He⁺ in a spherical cavity with a harmonic potential and a Robin wall: Temple and Lehmann bounds

In atomic units, H = −½∇² − 2/r + 0.125r² acts in the 3D continuum region r < 1.5, with ∂ψ/∂r = 0.25ψ at r = 1.5. Enclose E, the lowest level with ℓ = 1. Levels are counted within that sector.

Bounds, including intermediate ones, are rounded outwards (lower ones down, upper ones up). Gaps and percentages come from the printed numbers.

If E < ρ ≤ E₂, the second level, then (H − E)(H − ρ) ≥ 0. That gives Temple's E ≥ ⟨H⟩ − variance/(ρ − ⟨H⟩) whenever ⟨H⟩ < ρ. A polynomial with one node whose local energy Hψ/ψ is proved to exceed 4.84 shows that E₂ does too. Rounding down, take ρ = 4.8.

Put r = 1.5x and write the radial function as r f(x). On 0 < x < 1,
  Hf = [−64x f″ − 256f′ − (384 − 81x³)f]/(288x).
The measure is x⁴ dx, and f needs f′(1) = −(5/8)f(1). The first three basis functions are
  f₁ = 13 − 5x,  Hf₁ = −(116/9)/x + 20/3 + (117/32)x² − (45/32)x³
  f₂ = 21x − 13x²,  Hf₂ = −(56/3)/x + 8/9 + (52/3)x + (189/32)x³ − (117/32)x⁴
  f₃ = 29x² − 21x³,  Hf₃ = −580/9 + (136/3)x + 28x² + (261/32)x⁴ − (189/32)x⁵
i, j | ⟨fᵢ, fⱼ⟩ | ⟨fᵢ, Hfⱼ⟩ | ⟨Hfᵢ, Hfⱼ⟩
1, 1 | 1649/105 | −114679/8064 | 307097369/19160064
1, 2 | 811/56 | −2997811/241920 | 150968707/8515584
2, 2 | 487/36 | −366491/36960 | ≈23.4723223
1, 3 | 1115/84 | −3592819/332640 | ≈18.5147795
2, 3 | 4513/360 | −3491539/443520 | ≈27.8654662
3, 3 | 5809/495 | −15402799/2882880 | ≈38.3751801

Alone, f₁ has ⟨H⟩ ≈ −0.9055 and variance 0.2006. Subtracting 0.2006/5.706 ≈ 0.0352 gives E ≥ −0.9407.
The 2×2 secular equation ε² − 3.97765ε − 4.61377 ≈ 0 has roots −0.93849 and 4.9162 (rounded up), so E ≤ −0.93849. Lehmann's vector, which maximizes the Temple bound, is near
  f = 3f₁ − f₂ = 39 − 36x + 13x²,
  Hf = −20/x + 172/9 − (52/3)x + (351/32)x² − (81/8)x³ + (117/32)x⁴,
with ⟨H⟩ ≈ −0.9349433 and variance 0.028428. Subtracting 0.028428/5.7349 ≈ 0.0049570 gives E ≥ −0.93991.
The 3×3 secular equation ε³ − 19.7544ε² + 57.5561ε + 72.2924 ≈ 0 has roots −0.93901, 4.8634 and 15.831 (rounded up), so E ≤ −0.93901. Lehmann's vector is near
  f = 24f₁ − 16f₂ + 3f₃ = 312 − 456x + 295x² − 63x³,
  Hf = −(32/3)/x − 428/9 − (424/3)x + (687/4)x² − (513/4)x³ + (2655/32)x⁴ − (567/32)x⁵,
with ⟨H⟩ ≈ −0.936505 and variance 0.01462. Subtracting 0.01462/5.737 ≈ 0.002548 gives E ≥ −0.93906.

More polynomials close the gap, which is given relative to Δ = E₂ − E ≈ 5.78:
functions | Ritz upper | Temple with Ritz's vector | Lehmann lower | gap/Δ | seconds
1 | −0.905 | −0.941 | −0.941 | 0.0062 | 0.001
2 | −0.9384 | −0.9402 | −0.9399 | 2.6e-4 | 0.002
3 | −0.939015 | −0.939112 | −0.939050 | 6.1e-6 | 0.003
4 | −0.9390294 | −0.9390307 | −0.9390305 | 1.9e-7 | 0.004
6 | −0.93902953605 | −0.93902953645 | −0.93902953638 | 5.7e-11 | 0.006

At ρ = 4.8, raising the lower bound from −0.939050 to −0.93902953638 closes 58% of the 3-function gap.

Local-energy bounds on the same level as the outer wall moves:
outer wall's r | lower | upper
1.05 | −0.9105 | −0.9104
1.35 | −0.9757 | −0.9756
1.5 | −0.9391 | −0.9390
1.95 | −0.7384 | −0.7383
Enlarging the cavity from 1.35 to 1.5 raises the level, which couldn't happen with ψ = 0 on that wall.